Raising a lower bound with dressed operators: 10 electrons in 8 orbitals of diazomethane with the three bonds at C each 8° out of plane

Diazomethane (CH₂N₂, SMILES C=[N+]=[N-], with its heavy atoms numbered from the left), with the three bonds at C each 8° out of plane. Its heavy atoms lie in the xy plane. Bond lengths in Å: C–N2 1.25; N2–N3 1.13; C–H4, C–H5 1.07. We keep 10 electrons in 8 localized RHF/cc-pVDZ orbitals, and freeze the other 12. Filled in the mean field: 1 = sp(N3), 2 = σ(C–H4), 3 = σ(C–H5), 4 = πz(N2–N3), 5 = π(C–N2). Empty: 6 = πz*(N2–N3), 7 = σ*(C–H4), 8 = σ*(C–H5).

Let a_p and b_p remove an up and a down electron from orbital p, and E_pq = a_p†a_q + b_p†b_q. Then H = Σ h_pq E_pq + ½ Σ (pq|rs) (E_pq E_rs − δ_qr E_ps) is defined by these rounded integrals, with h_pq = h_qp and (pq|rs) = (qp|rs) = (rs|pq). Any others are set to zero. That can drop small repulsion integrals, apart from their mean field, which we add to h. With that and the rounding, this H is only a model of the active space. Energies are in millihartree.
h11 = −3512, h22 = −3849, h33 = −3849, h44 = −3828, h55 = −3769, h66 = −3406, h77 = −2931, h88 = −2931, h12 = −6, h13 = −6, h15 = −2, h23 = −94, h24 = 87, h25 = 12, h26 = 8, h27 = −443, h28 = −21, h34 = −87, h35 = 12, h36 = −8, h37 = −21, h38 = −443, h46 = −170, h47 = −6, h48 = 6, h57 = −2, h58 = −2, h67 = 3, h68 = −3, h78 = 35
(11|11) = 769, (11|22) = 173, (11|33) = 173, (11|44) = 441, (11|55) = 238, (11|66) = 560, (11|77) = 169, (11|88) = 169, (22|22) = 698, (22|33) = 398, (22|44) = 257, (22|55) = 411, (22|66) = 243, (22|77) = 641, (22|88) = 408, (33|33) = 698, (33|44) = 257, (33|55) = 411, (33|66) = 243, (33|77) = 408, (33|88) = 641, (44|44) = 579, (44|55) = 377, (44|66) = 558, (44|77) = 255, (44|88) = 255, (55|55) = 494, (55|66) = 346, (55|77) = 407, (55|88) = 407, (66|66) = 607, (66|77) = 240, (66|88) = 240, (77|77) = 642, (77|88) = 416, (88|88) = 642
(14|14) = 30, (16|16) = 78, (23|23) = 14, (25|25) = 25, (26|26) = 10, (27|27) = 151, (28|28) = 20, (35|35) = 25, (36|36) = 10, (37|37) = 20, (38|38) = 151, (45|45) = 8, (46|46) = 161, (57|57) = 16, (58|58) = 16, (78|78) = 20
(11|23) = −8, (11|24) = 19, (11|26) = −39, (11|27) = 16, (11|34) = −19, (11|36) = 39, (11|38) = 16, (11|46) = −152, (11|47) = 20, (11|48) = −20, (11|78) = −8, (22|23) = 17, (22|24) = −8, (22|26) = 53, (22|27) = 10, (22|34) = 12, (22|36) = −16, (22|37) = 29, (22|38) = 95, (22|46) = 51, (22|47) = −21, (22|48) = 14, (22|57) = 9, (22|58) = −8, (22|68) = −13, (33|23) = 17, (33|24) = −12, (33|26) = 16, (33|27) = 95, (33|28) = 29, (33|34) = 8, (33|36) = −53, (33|38) = 10, (33|46) = 51, (33|47) = −14, (33|48) = 21, (33|57) = −8, (33|58) = 9, (33|67) = 13, (44|23) = −11, (44|25) = −8, (44|26) = −29, (44|27) = 35, (44|28) = −14, (44|35) = −8, (44|36) = 29, (44|37) = −14, (44|38) = 35, (44|46) = 48, (44|47) = 27, (44|48) = −27, (44|67) = 14, (44|68) = −14, (44|78) = −20, (55|24) = −16, (55|26) = 8, (55|27) = 85, (55|34) = 16, (55|36) = −8, (55|38) = 85, (55|46) = 89, (55|67) = 18, (55|68) = −18, (55|78) = −21, (66|23) = −10, (66|26) = −35, (66|27) = 32, (66|28) = −12, (66|36) = 35, (66|37) = −12, (66|38) = 32, (66|46) = −31, (66|47) = 26, (66|48) = −26, (66|67) = 8, (66|68) = −8, (66|78) = −17, (77|23) = 12, (77|24) = −8, (77|26) = 47, (77|34) = 13, (77|36) = −18, (77|37) = 23, (77|38) = 99, (77|46) = 52, (77|47) = −22, (77|48) = 14, (77|68) = −15, (88|23) = 12, (88|24) = −13, (88|26) = 18, (88|27) = 99, (88|28) = 23, (88|34) = 8, (88|36) = −47, (88|46) = 52, (88|47) = −14, (88|48) = 22, (88|67) = 15
(12|16) = −8, (13|16) = 8, (14|16) = −46, (23|27) = 11, (23|28) = 13, (23|37) = 13, (23|38) = 11, (23|78) = 12, (24|27) = −9, (24|46) = −18, (25|35) = 11, (25|57) = 17, (26|46) = 10, (27|38) = 39, (27|46) = 12, (27|67) = 19, (27|78) = −10, (28|37) = 11, (28|78) = 16, (34|38) = 9, (34|46) = 18, (35|58) = 17, (36|46) = −10, (37|78) = 16, (38|46) = 12, (38|68) = −19, (38|78) = −10, (46|67) = 14, (46|68) = −14, (46|78) = −8

E₀ is the lowest energy of this finite-basis H for 10 electrons with total spin 0. ⟨H⟩ is linear in the moments γ_pq = ⟨E_pq⟩ and Γ(pq|rs) = ⟨E_pq E_rs⟩ − δ_qr γ_ps, the spin-free one- and two-electron reduced density matrices (RDMs). As H is real, we can take the state to be real, with γ_pq = γ_qp and Γ(pq|rs) = Γ(rs|pq) = Γ(qp|sr). Minimizing ⟨H⟩ over all values of the moments that meet a chosen set of necessary conditions is a semidefinite program, and gives a lower bound (the variational 2-RDM method, or bootstrap).

Our operators are the excitations E_pq, the triplet excitations M_pq = √6 b_p†a_q, the singlet pairs S_pq = b_q a_p + b_p a_q, the triplet pairs T_pq = √6 a_q a_p, the hole pairs S† and T†, and c_p = √2 a_p and c†. The square roots only clear fractions. Averaging a state over all directions of its spin leaves γ and Γ unchanged, so we always do so, for trial states too. Then γ and Γ determine the averages of our operators' products. Normal ordering gives
⟨S_pq†S_rs⟩ = Γ(pr|qs) + Γ(ps|qr)
⟨T_pq†T_rs⟩ = Γ(pr|qs) − Γ(ps|qr)
For holes, add 2δ_pq w_rs + 2δ_rs w_pq − δ_ps w_rq − δ_rq w_ps to each Γ(pq|rs), where w = δ − γ.

The N-representability conditions that we impose are:
- Sum rules, two for the number of electrons and one for the total spin: Σ γ_pp = 10, Σ_r Γ(pq|rr) = 9γ_pq and Σ_r Γ(pr|rq) = −3γ_pq.
- Box bounds: 0 ≤ γ_pp ≤ 2, 0 ≤ Γ(pp|qq) ≤ 4, and any other γ is within ±1 and Γ within ±2.
- ⟨A†A⟩ ≥ 0 for each single operator A above.
- The square O†O has ⟨O†O⟩ ≥ 0 for every real combination O of the operators in a chosen basis, so that their moment matrix ⟨A†B⟩ is positive semidefinite. It has a block for each type of operator, and the constant 1 counts as type E. Complete blocks give the P (S, T), Q (S†, T†) and G (E, M) conditions.

This H is small enough to diagonalize, so we do that first. To make a trial state, we take the main kets of the exact lowest state, and optimize and round their amplitudes. This trial state, which we don't normalize, gives an upper bound. In its kets, pq creates the singlet pair a_p†b_q† + a_q†b_p†, and pp creates a_p†b_p†.
ψ = 500|11 22 33 44 55⟩ − 81|11 22 33 55 66⟩ − 42|11 22 44 55 88⟩ − 42|11 33 44 55 77⟩ − 29|22 33 44 55 66⟩ − 9|11 22 33 46 55⟩ − 9|11 27 38 44 55⟩ − 8|11 22 34 55 66⟩ + 8|11 24 33 55 66⟩ + 7|11 22 55 66 88⟩ + 7|11 33 55 66 77⟩ − 4|11 22 33 44 77⟩ − 4|11 22 33 44 88⟩ + 4|11 22 33 55 67⟩ − 4|11 22 33 55 68⟩ − 4|11 22 44 55 77⟩ − 4|11 28 37 44 55⟩ − 4|11 33 44 55 88⟩ + 4|11 44 55 77 88⟩ − 3|11 22 44 55 66⟩ − 3|11 22 44 55 68⟩ − 3|11 33 44 55 66⟩ + 3|11 33 44 55 67⟩ − 2|11 22 38 46 55⟩ − 2|11 23 44 55 77⟩ − 2|11 23 44 55 88⟩ − 2|11 27 33 46 55⟩ + 2|22 44 55 66 88⟩ + 2|33 44 55 66 77⟩
Its energy is U ≈ −22095.691, and its correlation energy, counted from its first ket, is 60. The orbitals hold 1.99, 1.98, 1.98, 1.95, 2.00, 0.06, 0.02 and 0.02 electrons. By the gap we mean U minus the lower bound, and by a gain or loss a rise or fall of the lower bound. We also solve with complete blocks beforehand, and use that bound and E₀ to judge our progress and decide when to stop.

We start with these operators in the basis:
Complete blocks: E, M
The bound is then −22112.37.

The solver's cost grows with the size of the moment matrix, so here we add dressed operators: fixed combinations of up to 8 terms, each of which takes only one row. To find candidates, we take the matrix that each block would have if it were complete, as 1 − θ times its value at the minimizer plus θ times its value in ψ. We search it for small submatrices with a negative eigenvalue, and round the lowest eigenvectors of the most promising. There are three ways to use each: imposing only its own square, adding it to the basis as one operator, so that it can mix with the others in its block, and adding each of its terms separately. Each way includes the one before. At each step we try each candidate as one operator, and keep the one that gains most. Afterwards we compare the three ways for the winner and a random sample of the others. Choices are made before rounding, and ties or very near ties are broken arbitrarily. Gains, losses and computed bounds follow from the rounded gaps, so a very small gain or loss shows as zero. Moments, matrix entries, weights and other diagnostics are each rounded from unrounded values, so they can disagree in the last digits, or show as zero when small. Numbers are computed in floating point unless they are called proved. Proved bounds are rounded outwards, and the windows between them come from the printed numbers, as do percentages. By the minimizer we mean the optimal moments, taken near their analytic centre if they aren't unique.

The dual solution is a certificate: it writes ⟨H⟩ as the bound plus nonnegative terms, such as weighted squares. A term's slack is its value in ψ, so the slacks add up to the gap and show where the bound, or ψ, falls short. In a tight certificate, an operator's square can therefore have a large weight only if the operator nearly annihilates ψ. A certificate's split into squares isn't unique, so squares that we quote in different places can come from different splits. If a square averages to −v at the minimizer, forcing it up to zero should raise the bound by about kv²/2, where k is its stiffness. A new operator often gains more than that, since it allows other squares too. One extra solve gives the stiffness of every square: 1/k = gᵀ(∇²Φ)⁻¹g, where g is the gradient of that average with respect to the independent moments, and Φ = −μ Σ log det is the interior-point solver's barrier, summed over the blocks and scalar inequalities, at the central path's point with μ = gap/200.

Step 1. The gap is 16.68. We try 15 candidates, and show 6.
Slack in each block or other part of the certificate, leaving out any that rounds to zero: single operators 0.6, E 9.5, M 6.6.
The off-diagonal moments that lower the minimizer's energy most, relative to ψ, are Γ(16|16) = −0.19 (−0.11 in ψ; coefficient 78 in ⟨H⟩, counting every term with this moment), Γ(27|27) = −0.198 (−0.166 in ψ; coefficient 151 in ⟨H⟩) and Γ(38|38) = −0.198 (−0.166 in ψ; coefficient 151 in ⟨H⟩).
The minimizer has Γ(14|14) = −0.014 (0.018 in ψ; coefficient 30 in ⟨H⟩) and Γ(26|26) = −0.16 (−0.01 in ψ; coefficient 10 in ⟨H⟩). For A = S11†, B = S44†, C = S22† and D = S66†,
⟨A†A⟩ = 4 − 4γ11 + 2Γ(11|11) = 0
⟨A†B⟩ = 2Γ(14|14) = −0.03, ⟨B†B⟩ = 4 − 4γ44 + 2Γ(44|44) = 0.09
⟨A†C⟩ = 2Γ(12|12) = −0.01, ⟨B†C⟩ = 2Γ(24|24) = 0.00, ⟨C†C⟩ = 4 − 4γ22 + 2Γ(22|22) = 0.04
⟨A†D⟩ = 2Γ(16|16) = −0.39, ⟨B†D⟩ = 2Γ(46|46) = −0.68, ⟨C†D⟩ = 2Γ(26|26) = −0.33, ⟨D†D⟩ = 4 − 4γ66 + 2Γ(66|66) = 3.82
So O = A + B + 0.6C + 0.3D has ⟨O†O⟩ = −0.38, against 0.035 in ψ.
θ | O | ⟨O†O⟩ | in ψ | k | kv²/2 | gain from its square | as one operator | as separate terms
0 | S77 + S88 + 0.6 S66 + 0.2 S22 + 0.2 S33 + 0.1 S11 + 0.1 S55 | −0.41 | 0.17 | 20 | 1.7 | 1.40 | 1.40 | 4.51
0.7 | S77 + S88 + 0.6 S46 + 0.1 S22 + 0.1 S33 | −0.21 | 0.005 | 39 | 0.86 | 0.55 | 0.55 | 2.80
0 | S11† + S44† + 0.6 S22† + 0.3 S66† | −0.38 | 0.035 | 28 | 2.0 | 2.29 | 2.29 | 4.72
0.7 | S11† + S44† + 0.9 S22† + 0.9 S33† + 0.7 S55† + 0.3 S66† + 0.1 S77† + 0.1 S88† | −1.0 | 0.02 | 4.3 | 2.2 | 2.00 | 2.00 | 10.88
0.7 | S11† + 0.9 S44† + 0.2 S66† | −0.22 | 0.001 | 170 | 4.1 | 4.14 | 4.14 | 4.42
0 | T46† − 0.5 T26† + 0.5 T36† | −0.031 | 0.025 | 270 | 0.13 | 0.19 | 0.19 | 0.28
We keep S11† + 0.9 S44† + 0.2 S66†. To see why S44† and S66† go together, note that S44†|11 22 33 55 66⟩ = S66†|11 22 33 44 55⟩. These kets have amplitudes −81 and 500 in ψ, so they cancel in S44† + 0.16 S66†. Its square averages to 0.0011 in ψ, against 0.10 for S44† alone.

Step 2. The gap is 12.54. We try 14 candidates, and show 5.
The minimizer has γ66 = 0.078 (0.061 in ψ). For A = T26† and B = T46†,
⟨A†A⟩ = 6 − 3γ22 − 3γ66 + Γ(22|66) − Γ(26|62) = 0.002
⟨A†B⟩ = −3γ24 + Γ(24|66) − Γ(26|64) = 0.011, ⟨B†B⟩ = 6 − 3γ44 − 3γ66 + Γ(44|66) − Γ(46|64) = 0.001
So O = A − B has ⟨O†O⟩ = −0.019, against 0.046 in ψ.
θ | O | ⟨O†O⟩ | in ψ | k | kv²/2 | gain from its square | as one operator | as separate terms
0 | S77 + S88 + 0.6 S66 + 0.2 S22 + 0.2 S33 + 0.1 S11 + 0.1 S55 | −0.40 | 0.17 | 21 | 1.7 | 1.47 | 1.47 | 4.99
0 | S22† + S33† + 0.2 S66† + 0.2 S77† + 0.2 S88† | −0.31 | 0.23 | 45 | 2.2 | 1.98 | 1.98 | 5.19
0.7 | S22† + S33† + 0.9 S55† + 0.1 S77† + 0.1 S88† | −0.24 | 0.001 | 71 | 2.0 | 4.01 | 4.11 | 5.24
0 | T26† − T46† | −0.019 | 0.046 | 170 | 0.03 | 0.05 | 0.05 | 0.06
0.7 | T45† + 0.3 T24† + 0.3 T34† − 0.1 T23† | −0.0063 | 0.00023 | 860 | 0.02 | 0.02 | 0.02 | 0.05
We keep S22† + S33† + 0.9 S55† + 0.1 S77† + 0.1 S88†. Note that S33†|11 22 44 55 88⟩ = S88†|11 22 33 44 55⟩. These kets have amplitudes −42 and 500 in ψ, so they cancel in S33† + 0.084 S88†. Its square averages to 0.00073 in ψ, against 0.029 for S33† alone.

Step 3. The gap is 8.43. We try 16 candidates, and show 6.
Slack by part: E 4.6, M 3.7, S† 0.1.
Terms with most slack, taking at most one from each block: the square of E77 − E88 + 0.93 E22 − 0.93 E33 + … with weight 88 has 0.8; the square of M26 − M36 − 0.74 M67 + 0.74 M68 + … with weight 4.3 has 0.8.
Off the diagonal, the energy is lowered most by Γ(27|27) = −0.193 (−0.166 in ψ; coefficient 151 in ⟨H⟩), Γ(38|38) = −0.193 (−0.166 in ψ; coefficient 151 in ⟨H⟩) and Γ(46|46) = −0.337 (−0.314 in ψ; coefficient 161 in ⟨H⟩).
The minimizer has Γ(36|36) = −0.16 (−0.01 in ψ; coefficient 10 in ⟨H⟩) and Γ(34|36) = −0.014 (0.000 in ψ; coefficient 0 in ⟨H⟩). For A = S33†, B = S46†, C = S66† and D = S88†,
⟨A†A⟩ = 4 − 4γ33 + 2Γ(33|33) = 0.040
⟨A†B⟩ = 2Γ(34|36) = −0.028, ⟨B†B⟩ = 2 − γ44 − γ66 + Γ(44|66) + Γ(46|64) = 0.001
⟨A†C⟩ = 2Γ(36|36) = −0.31, ⟨B†C⟩ = −2γ46 + 2Γ(46|66) = 0.08, ⟨C†C⟩ = 4 − 4γ66 + 2Γ(66|66) = 3.83
⟨A†D⟩ = 2Γ(38|38) = −0.39, ⟨B†D⟩ = 2Γ(48|68) = −0.03, ⟨C†D⟩ = 2Γ(68|68) = 0.00, ⟨D†D⟩ = 4 − 4γ88 + 2Γ(88|88) = 3.96
So O = A + 0.7B + 0.1C + 0.1D has ⟨O†O⟩ = −0.054, against 0.046 in ψ.
θ | O | ⟨O†O⟩ | in ψ | k | kv²/2 | gain from its square | as one operator | as separate terms
0.7 | S77 + S88 + 0.1 S22 + 0.1 S33 | −0.073 | 0.0022 | 150 | 0.40 | 0.60 | 0.60 | 0.77
0 | S77 + S88 + 0.6 S46 + 0.4 S66 + 0.2 S22 + 0.2 S33 | −0.22 | 0.12 | 29 | 0.70 | 0.62 | 0.62 | 1.22
0 | S22† + S33† + 0.6 S46† + 0.2 S77† + 0.2 S88† + 0.1 S66† | −0.18 | 0.13 | 63 | 1.0 | 1.02 | 1.99 | 3.05
0.7 | S22† + S33† + 0.9 S46† + 0.1 S77† + 0.1 S88† | −0.14 | 0.002 | 63 | 0.62 | 0.63 | 0.66 | 1.75
0 | S33† + 0.7 S46† + 0.1 S66† + 0.1 S88† | −0.054 | 0.046 | 260 | 0.38 | 0.33 | 1.11 | 1.77
0.7 | T14† + 0.5 T12† − 0.5 T13† − 0.1 T17† + 0.1 T18† | −0.014 | 0.0004 | 530 | 0.05 | 0.05 | 0.05 | 0.10
We keep S22† + S33† + 0.6 S46† + 0.2 S77† + 0.2 S88† + 0.1 S66†. Note that S22†|11 33 44 55 77⟩ = S77†|11 22 33 44 55⟩. These kets have amplitudes −42 and 500 in ψ, so they cancel in S22† + 0.084 S77†. Its square averages to 0.00073 in ψ, against 0.029 for S22† alone.

Step 4. The gap is 6.44. We try 16 candidates, and show 5.
The minimizer has Γ(23|23) = 0.015 (0.003 in ψ; coefficient 14 in ⟨H⟩). For A = S22†, B = S33†, C = S88† and D = S77†,
⟨A†A⟩ = 4 − 4γ22 + 2Γ(22|22) = 0.035
⟨A†B⟩ = 2Γ(23|23) = 0.0304, ⟨B†B⟩ = 4 − 4γ33 + 2Γ(33|33) = 0.035
⟨A†C⟩ = 2Γ(28|28) = −0.094, ⟨B†C⟩ = 2Γ(38|38) = −0.361, ⟨C†C⟩ = 4 − 4γ88 + 2Γ(88|88) = 3.96
⟨A†D⟩ = 2Γ(27|27) = −0.36, ⟨B†D⟩ = 2Γ(37|37) = −0.09, ⟨C†D⟩ = 2Γ(78|78) = −0.01, ⟨D†D⟩ = 4 − 4γ77 + 2Γ(77|77) = 3.96
So O = A − B − 0.1C + 0.07D has ⟨O†O⟩ = −0.023, against 0.0031 in ψ.
θ | O | ⟨O†O⟩ | in ψ | k | kv²/2 | gain from its square | as one operator | as separate terms
0 | S77 + S88 + 0.5 S46 + 0.1 S22 + 0.1 S33 + 0.1 S55 | −0.084 | 0.032 | 48 | 0.17 | 0.10 | 0.10 | 0.54
0 | S23† + S44† + 0.9 S22† − 0.9 S46† + 0.5 S33† + 0.3 S66† + 0.1 S77† | −0.15 | 0.065 | 17 | 0.19 | 0.15 | 0.18 | 1.57
0.7 | S46† − 0.8 S23† − 0.8 S55† | −0.070 | 0.0027 | 92 | 0.23 | 0.23 | 0.35 | 0.46
0 | S22† − S33† − 0.1 S88† + 0.07 S77† | −0.023 | 0.0031 | 450 | 0.12 | 0.12 | 0.13 | 0.89
0 | T56† + 0.6 T26† + 0.6 T36† | −0.015 | 0.030 | 180 | 0.02 | 0.02 | 0.02 | 0.05
We keep S46† − 0.8 S23† − 0.8 S55†. Since S55† puts an electron into the nearly full π(C–N2), it nearly annihilates ψ, and its square averages to only 0.0005 there.

Step 5. The gap is 6.09. We try 17 candidates, and show 5.
Terms with most slack: the square of E77 − E88 + 0.9 E22 − 0.9 E33 + … with weight 73 has 0.9; the square of S22† + S33† + 0.6 S55† + 0.15 S77† + … with weight 32 has 0.8.
The minimizer has Γ(23|23) = 0.015 (0.003 in ψ; coefficient 14 in ⟨H⟩). For A = S22†, B = S33†, C = S77† and D = S88†,
⟨A†A⟩ = 4 − 4γ22 + 2Γ(22|22) = 0.034
⟨A†B⟩ = 2Γ(23|23) = 0.030, ⟨B†B⟩ = 4 − 4γ33 + 2Γ(33|33) = 0.034
⟨A†C⟩ = 2Γ(27|27) = −0.36, ⟨B†C⟩ = 2Γ(37|37) = −0.07, ⟨C†C⟩ = 4 − 4γ77 + 2Γ(77|77) = 3.96
⟨A†D⟩ = 2Γ(28|28) = −0.07, ⟨B†D⟩ = 2Γ(38|38) = −0.36, ⟨C†D⟩ = 2Γ(78|78) = −0.01, ⟨D†D⟩ = 4 − 4γ88 + 2Γ(88|88) = 3.96
So O = A − B + 0.1C − 0.07D has ⟨O†O⟩ = −0.031, against 0.0031 in ψ.
θ | O | ⟨O†O⟩ | in ψ | k | kv²/2 | gain from its square | as one operator | as separate terms
0 | S22† − 0.5 S33† + 0.1 S77† | −0.012 | 0.0067 | 1800 | 0.13 | 0.14 | 0.19 | 0.55
0 | S44† − 0.8 S55† + 0.6 S23† + 0.5 S22† + 0.5 S33† + 0.3 S66† | −0.077 | 0.081 | 18 | 0.05 | 0.07 | 0.12 | 0.71
0.7 | S55† − 0.9 S44† − 0.6 S11† − 0.6 S23† − 0.3 S22† − 0.3 S33† − 0.2 S66† | −0.060 | 0.0054 | 31 | 0.06 | 0.07 | 0.09 | 0.71
0 | S22† − S33† + 0.1 S77† − 0.07 S88† | −0.031 | 0.0031 | 450 | 0.22 | 0.19 | 0.21 | 1.01
0 | T27 + T38 + 0.1 T26 − 0.1 T36 | −0.016 | 0.0023 | 1400 | 0.18 | 0.29 | 0.29 | 0.29
We keep T27 + T38 + 0.1 T26 − 0.1 T36. Since T36 takes an electron from the nearly empty πz*(N2–N3), it nearly annihilates ψ, and its square averages to only 0.18 there.

Step 6. The gap is 5.80. We try 17 candidates, and show 5.
Off the diagonal, the energy is lowered most by Γ(46|46) = −0.333 (−0.314 in ψ; coefficient 161 in ⟨H⟩), Γ(27|27) = −0.178 (−0.166 in ψ; coefficient 151 in ⟨H⟩), Γ(38|38) = −0.178 (−0.166 in ψ; coefficient 151 in ⟨H⟩) and Γ(16|16) = −0.133 (−0.112 in ψ; coefficient 78 in ⟨H⟩).
The minimizer has γ66 = 0.075 (0.061 in ψ). For A = T23†, B = T56†, C = T26† and D = T36†,
⟨A†A⟩ = 6 − 3γ22 − 3γ33 + Γ(22|33) − Γ(23|32) = 0.000
⟨A†B⟩ = Γ(25|36) − Γ(26|35) = −0.0008, ⟨B†B⟩ = 6 − 3γ55 − 3γ66 + Γ(55|66) − Γ(56|65) = 0
⟨A†C⟩ = −3γ36 + Γ(22|36) − Γ(23|62) = −0.005, ⟨B†C⟩ = −3γ25 + Γ(25|66) − Γ(26|65) = −0.004, ⟨C†C⟩ = 6 − 3γ22 − 3γ66 + Γ(22|66) − Γ(26|62) = 0.020
⟨A†D⟩ = 3γ26 + Γ(23|36) − Γ(26|33) = −0.005, ⟨B†D⟩ = −3γ35 + Γ(35|66) − Γ(36|65) = −0.004, ⟨C†D⟩ = −3γ23 + Γ(23|66) − Γ(26|63) = −0.015, ⟨D†D⟩ = 6 − 3γ33 − 3γ66 + Γ(33|66) − Γ(36|63) = 0.020
So O = A + 0.8B + 0.7C + 0.7D has ⟨O†O⟩ = −0.019, against 0.041 in ψ.
θ | O | ⟨O†O⟩ | in ψ | k | kv²/2 | gain from its square | as one operator | as separate terms
0 | S77 + S88 + 0.6 S46 + 0.1 S22 + 0.1 S33 | −0.093 | 0.0054 | 40 | 0.17 | 0.12 | 0.12 | 0.33
0 | S77 + S88 + 0.1 S22 + 0.1 S33 | −0.059 | 0.0022 | 150 | 0.26 | 0.30 | 0.30 | 0.31
0 | S22† − 0.6 S33† + 0.1 S77† | −0.016 | 0.0094 | 1000 | 0.13 | 0.13 | 0.21 | 0.57
0 | T16† − 0.4 T17† + 0.4 T18† | −0.0085 | 0.0062 | 1500 | 0.05 | 0.05 | 0.05 | 0.08
0 | T23† + 0.8 T56† + 0.7 T26† + 0.7 T36† | −0.019 | 0.041 | 92 | 0.02 | 0.02 | 0.02 | 0.04
We keep S77 + S88 + 0.1 S22 + 0.1 S33. Note that S88|11 22 44 55 88⟩ = S33|11 22 33 44 55⟩. These kets have amplitudes −42 and 500 in ψ, so they cancel in S88 + 0.084 S33. Its square averages to 0.00067 in ψ, against 0.029 for S88 alone.

Step 7. The gap is 5.50. We try 18 candidates, and show 4.
The minimizer has γ66 = 0.075 (0.061 in ψ). For A = T46† and B = T26†,
⟨A†A⟩ = 6 − 3γ44 − 3γ66 + Γ(44|66) − Γ(46|64) = 0
⟨A†B⟩ = −3γ24 + Γ(24|66) − Γ(26|64) = 0.0102, ⟨B†B⟩ = 6 − 3γ22 − 3γ66 + Γ(22|66) − Γ(26|62) = 0.017
So O = A − 0.5B has ⟨O†O⟩ = −0.0060, against 0.012 in ψ.
θ | O | ⟨O†O⟩ | in ψ | k | kv²/2 | gain from its square | as one operator | as separate terms
0 | S66 − 0.6 S77 − 0.6 S88 + 0.2 S44 + 0.1 S11 − 0.1 S55 | −0.046 | 0.072 | 36 | 0.04 | 0.04 | 0.04 | 0.39
0 | S55† + 0.04 S77† + 0.04 S88† | −0.011 | 0.0083 | 3100 | 0.19 | 0.16 | 0.44 | 0.75
0.7 | T14† + 0.5 T12† − 0.5 T13† | −0.0066 | 0.00005 | 600 | 0.01 | 0.02 | 0.02 | 0.02
0 | T46† − 0.5 T26† | −0.0060 | 0.012 | 930 | 0.02 | 0.02 | 0.02 | 0.03
We keep S55† + 0.04 S77† + 0.04 S88†.

Step 8. The gap is 5.06. We try 18 candidates, and show 5.
The minimizer has Γ(23|23) = 0.012 (0.003 in ψ; coefficient 14 in ⟨H⟩). For A = S22†, B = S33†, C = S77† and D = S88†,
⟨A†A⟩ = 4 − 4γ22 + 2Γ(22|22) = 0.032
⟨A†B⟩ = 2Γ(23|23) = 0.024, ⟨B†B⟩ = 4 − 4γ33 + 2Γ(33|33) = 0.032
⟨A†C⟩ = 2Γ(27|27) = −0.35, ⟨B†C⟩ = 2Γ(37|37) = −0.05, ⟨C†C⟩ = 4 − 4γ77 + 2Γ(77|77) = 3.96
⟨A†D⟩ = 2Γ(28|28) = −0.05, ⟨B†D⟩ = 2Γ(38|38) = −0.35, ⟨C†D⟩ = 2Γ(78|78) = 0.01, ⟨D†D⟩ = 4 − 4γ88 + 2Γ(88|88) = 3.96
So O = A − B + 0.1C − 0.1D has ⟨O†O⟩ = −0.025, against 0.0052 in ψ.
θ | O | ⟨O†O⟩ | in ψ | k | kv²/2 | gain from its square | as one operator | as separate terms
0.7 | S77 + S88 + 0.6 S27 + 0.6 S38 + 0.6 S46 + 0.1 S22 + 0.1 S33 + 0.03 S55 | −0.043 | 0.0066 | 45 | 0.04 | 0.04 | 0.04 | 0.21
0 | S22† − S33† + 0.1 S77† − 0.1 S88† | −0.025 | 0.0052 | 730 | 0.23 | 0.34 | 0.34 | 0.67
0.7 | S44† + 0.9 S55† + 0.7 S27† + 0.7 S38† + 0.6 S46† + 0.5 S35† + 0.15 S66† | −0.068 | 0.0035 | 50 | 0.12 | 0.11 | 0.16 | 0.77
0 | T27 + T38 − 0.1 T36 + 0.1 T46 + 0.08 T26 | −0.0010 | 0.0019 | 9900 | <0.01 | 0.00 | 0.01 | 0.02
0.7 | T45† + 0.3 T24† + 0.3 T34† | −0.0055 | 0.00022 | 1200 | 0.02 | 0.02 | 0.02 | 0.03
We keep S22† − S33† + 0.1 S77† − 0.1 S88†.

Step 9. The gap is 4.72. We try 16 candidates, and show 6.
The minimizer has Γ(47|67) = −0.0078 (0.000 in ψ; coefficient 0 in ⟨H⟩), Γ(22|22) = 1.98, Γ(24|26) = −0.001, Γ(27|27) = −0.172, Γ(44|66) = 0.031, Γ(46|64) = −0.014 and Γ(77|77) = 0.0154. For O = S77 + 0.6 S46 + 0.1 S22,
⟨O†O⟩ = 2Γ(77|77) + 0.36[Γ(44|66) + Γ(46|64)] + 0.02Γ(22|22) + 2.4Γ(47|67) + 0.4Γ(27|27) + 0.24Γ(24|26) = 0.0308 + 0.0061 + 0.0396 − 0.0187 − 0.0688 − 0.0002 = −0.0112, against 0.0050 in ψ.
θ | O | ⟨O†O⟩ | in ψ | k | kv²/2 | gain from its square | as one operator | as separate terms
0 | S77 + S88 + 0.9 S46 + 0.1 S22 + 0.1 S33 | −0.044 | 0.0095 | 25 | 0.02 | 0.02 | 0.04 | 0.04
0 | S77 + 0.6 S46 + 0.1 S22 | −0.011 | 0.0050 | 120 | 0.01 | 0.01 | 0.04 | 0.04
0 | S27 + S38 | −0.0088 | 0.0023 | 1900 | 0.07 | 0.06 | 0.06 | 0.06
0 | S27 + S38 + 0.3 S46 | −0.012 | 0.0033 | 1300 | 0.09 | 0.08 | 0.12 | 0.13
0 | S27† + S38† + 0.8 S46† + 0.8 S55† | −0.034 | 0.0050 | 200 | 0.12 | 0.15 | 0.28 | 0.43
0 | T27 + 0.9 T38 + 0.1 T26 + 0.1 T46 + 0.1 T47 − 0.08 T36 | −0.00049 | 0.0022 | 9100 | <0.01 | 0.01 | 0.01 | 0.01
We keep S27† + S38† + 0.8 S46† + 0.8 S55†.

Step 10. The gap is 4.44. We try 18 candidates, and show 5.
θ | O | ⟨O†O⟩ | in ψ | k | kv²/2 | gain from its square | as one operator | as separate terms
0 | S77 + S88 + 0.9 S46 + 0.1 S22 + 0.1 S33 + 0.1 S55 | −0.047 | 0.037 | 27 | 0.03 | 0.02 | 0.09 | 0.26
0 | S27 + S38 + 0.1 S66 | −0.0070 | 0.0035 | 2700 | 0.07 | 0.06 | 0.15 | 0.15
0 | T27 + T38 − 0.1 T36 + 0.09 T26 + 0.06 T46 + 0.05 T47 − 0.05 T48 | −0.00030 | 0.0021 | 18000 | <0.01 | 0.00 | 0.00 | 0.01
0 | T27 + T38 + 0.08 T26 − 0.08 T36 − 0.03 T48 | −0.00018 | 0.0016 | 39000 | <0.01 | 0.00 | 0.01 | 0.01
0 | T56† + 0.5 T23† + 0.5 T26† + 0.5 T36† + 0.3 T25† | −0.018 | 0.021 | 180 | 0.03 | 0.04 | 0.04 | 0.05
We keep S27 + S38 + 0.1 S66.

Step 11. The gap is 4.29. We try 18 candidates, and show 6.
θ | O | ⟨O†O⟩ | in ψ | k | kv²/2 | gain from its square | as one operator | as separate terms
0.7 | S77 + S88 + 0.7 S46 + 0.1 S22 + 0.1 S33 | −0.041 | 0.0066 | 49 | 0.04 | 0.03 | 0.05 | 0.05
0 | S77 + S88 + 0.9 S46 + 0.1 S22 + 0.1 S33 + 0.1 S55 | −0.053 | 0.037 | 29 | 0.04 | 0.03 | 0.11 | 0.27
0 | S77 + 0.8 S46 − 0.5 S78 + 0.1 S22 | −0.023 | 0.0083 | 82 | 0.02 | 0.01 | 0.05 | 0.07
0 | S11† − 0.8 S55† − 0.5 S44† | −0.020 | 0.0026 | 100 | 0.02 | 0.01 | 0.08 | 0.22
0 | T27 + T38 + 0.1 T26 − 0.1 T36 + 0.1 T46 + 0.1 T47 − 0.1 T48 | −0.00084 | 0.0028 | 7500 | <0.01 | 0.00 | 0.00 | 0.01
0 | T45† + 0.6 T24† | −0.0072 | 0.00044 | 470 | 0.01 | 0.01 | 0.01 | 0.02
We keep S77 + S88 + 0.9 S46 + 0.1 S22 + 0.1 S33 + 0.1 S55. Note that S77|11 33 44 55 77⟩ = S22|11 22 33 44 55⟩. These kets have amplitudes −42 and 500 in ψ, so they cancel in S77 + 0.084 S22. Its square averages to 0.00067 in ψ, against 0.029 for S77 alone.

Step 12. The gap is 4.18. We try 17 candidates, and show 5.
Terms with most slack: the square of E77 − E88 + 0.97 E22 − 0.97 E33 + … with weight 60 has 0.7; the square of S22† + S33† + 0.93 S55† + 0.26 S23† + … with weight 34 has 0.43.
θ | O | ⟨O†O⟩ | in ψ | k | kv²/2 | gain from its square | as one operator | as separate terms
0 | S78 − 0.8 S46 + 0.5 S77 + 0.5 S88 + 0.05 S22 + 0.05 S33 − 0.04 S11 | −0.029 | 0.013 | 100 | 0.04 | 0.04 | 0.07 | 0.20
0.7 | S78 + 0.6 S77 − 0.5 S46 + 0.05 S22 + 0.02 S23 | −0.013 | 0.0027 | 230 | 0.02 | 0.02 | 0.07 | 0.14
0.7 | S11† − 0.7 S55† − 0.4 S44† | −0.015 | 0.0006 | 150 | 0.02 | 0.02 | 0.08 | 0.22
0 | S11† − 0.8 S55† − 0.5 S44† | −0.018 | 0.0026 | 100 | 0.02 | 0.02 | 0.10 | 0.22
0.7 | S11† − 0.5 S55† − 0.4 S23† − 0.4 S27† − 0.4 S38† − 0.4 S44† | −0.028 | 0.0011 | 130 | 0.05 | 0.04 | 0.10 | 0.22
We keep S11† − 0.8 S55† − 0.5 S44†.

Step 13. The gap is 4.08. We try 18 candidates, and show 6.
Off the diagonal, the energy is lowered most by Γ(46|46) = −0.331 (−0.314 in ψ; coefficient 161 in ⟨H⟩), Γ(16|16) = −0.133 (−0.112 in ψ; coefficient 78 in ⟨H⟩) and Γ(11|26) = 0.015 (0.001 in ψ; coefficient −78 in ⟨H⟩).
θ | O | ⟨O†O⟩ | in ψ | k | kv²/2 | gain from its square | as one operator | as separate terms
0 | S78 − 0.6 S46 − 0.03 S11 | −0.014 | 0.0082 | 230 | 0.02 | 0.02 | 0.10 | 0.12
0.7 | S77 + S88 + 0.9 S78 − 0.7 S46 + 0.1 S22 + 0.1 S33 + 0.1 S66 + 0.02 S55 | −0.038 | 0.0053 | 88 | 0.06 | 0.05 | 0.08 | 0.16
0 | T27 + T38 + 0.1 T26 − 0.1 T36 + 0.06 T46 − 0.06 T48 | −0.00024 | 0.0023 | 18000 | <0.01 | 0.00 | 0.00 | 0.01
0 | T56† + 0.5 T23† + 0.5 T26† + 0.5 T36† | −0.013 | 0.021 | 220 | 0.02 | 0.02 | 0.02 | 0.03
0 | T16† − 0.4 T17† | −0.0035 | 0.0031 | 3100 | 0.02 | 0.01 | 0.01 | 0.04
0 | T16† + 0.4 T18† | −0.0035 | 0.0031 | 3100 | 0.02 | 0.01 | 0.01 | 0.04
We keep S78 − 0.6 S46 − 0.03 S11.

Step 14. The gap is 3.98. We try 18 candidates, and show 4.
θ | O | ⟨O†O⟩ | in ψ | k | kv²/2 | gain from its square | as one operator | as separate terms
0 | S66 + 0.9 S38 + 0.8 S27 + 0.7 S77 + 0.16 S44 + 0.1 S22 + 0.06 S11 + 0.03 S33 | −0.011 | 0.014 | 55 | <0.01 | 0.00 | 0.01 | 0.10
0.7 | S11† + 0.5 S44† − 0.4 S24† + 0.4 S34† − 0.2 S28† − 0.2 S37† + 0.13 S66† | −0.016 | 0.0018 | 610 | 0.08 | 0.06 | 0.10 | 0.26
0 | S22† − 0.6 S36† − 0.2 S33† + 0.1 S77† | −0.0091 | 0.0074 | 620 | 0.03 | 0.02 | 0.07 | 0.32
0 | T46† − 0.2 T26† + 0.2 T36† | −0.0039 | 0.0048 | 3600 | 0.03 | 0.04 | 0.04 | 0.06
We keep S11† + 0.5 S44† − 0.4 S24† + 0.4 S34† − 0.2 S28† − 0.2 S37† + 0.13 S66†.

Step 15. The gap is 3.88. We try 15 candidates, and show 4.
θ | O | ⟨O†O⟩ | in ψ | k | kv²/2 | gain from its square | as one operator | as separate terms
0.7 | S77 − S88 − 0.3 S67 − 0.3 S68 + 0.08 S22 − 0.08 S33 | −0.0088 | 0.00029 | 590 | 0.02 | 0.02 | 0.02 | 0.06
0 | S33† + 0.7 S26† − 0.4 S11† + 0.4 S23† + 0.1 S88† | −0.016 | 0.010 | 400 | 0.05 | 0.04 | 0.09 | 0.40
0 | T45† + 0.5 T24† | −0.0049 | 0.00030 | 700 | 0.01 | 0.01 | 0.01 | 0.01
0 | T46† − 0.2 T26† + 0.2 T36† | −0.0028 | 0.0048 | 4600 | 0.02 | 0.02 | 0.02 | 0.04
We keep S33† + 0.7 S26† − 0.4 S11† + 0.4 S23† + 0.1 S88†.

With 15 dressed operators, the bound is −22099.48 and the gap is 3.79. We stop here to keep the program small. The operators' squares alone would leave a gap of 6.10, and their separate terms (32 operators) would leave 3.32.
For comparison, a greedy search with up to 15 plain operators, which also adds many operators at once and prunes them, picks these, with the gap after each: S11†, S44† and S66† → 12.26; S22†, S33†, S77† and S88† → 7.19; S55† → 5.80; S46† → 5.20; S23† → 4.87; S26† → 4.73; S68† → 4.63; S67† → 4.52; S36† → 4.41. It takes one more step, to a gap of 4.37 with 15 operators added in all, but we undo it because it gains less per operator than this search's threshold for a last step, about 1.3% of the gap. For the dressed operators the threshold was 0.5%, so the comparison isn't on equal terms.

Completing every block, which gives all of P, Q and G, would leave a gap of 2.552. Adding the T1 and T2 conditions as well, ⟨O†O + OO†⟩ ≥ 0 for every cubic O, would leave 0.647.

The sum-of-squares certificate for the conditions that we chose, rounded to rational numbers and verified in exact arithmetic, proves E₀ ≥ −22099.49. These are some of its main squares:
weight | operator | slack
427 | E38 + 0.14 E27 − 0.14 E88 + 0.57 + … | 0.17
417 | E27 − 0.15 E77 − 0.14 E22 + 0.49 + … | 0.17
231 | E46 − 0.5 E11 − 0.39 E66 + 2.24 + … | 0.22
158 | E88 + 0.98 E33 − 0.57 E44 − 0.56 E66 + … | 0.40
155 | E77 + 0.98 E22 − 0.65 E44 − 0.65 E66 + … | 0.36
75 | M38 + 0.3 M27 + 0.16 M88 + 0.13 M33 + … | 0.07

With the trial state, we have proved −22099.49 ≤ E₀ ≤ −22095.69, a window of 3.80, or 6.3% of ψ's correlation energy. Our earlier diagonalization gave E₀ ≈ −22096.32, so the lower bound is off by 3.17 and the upper by 0.63.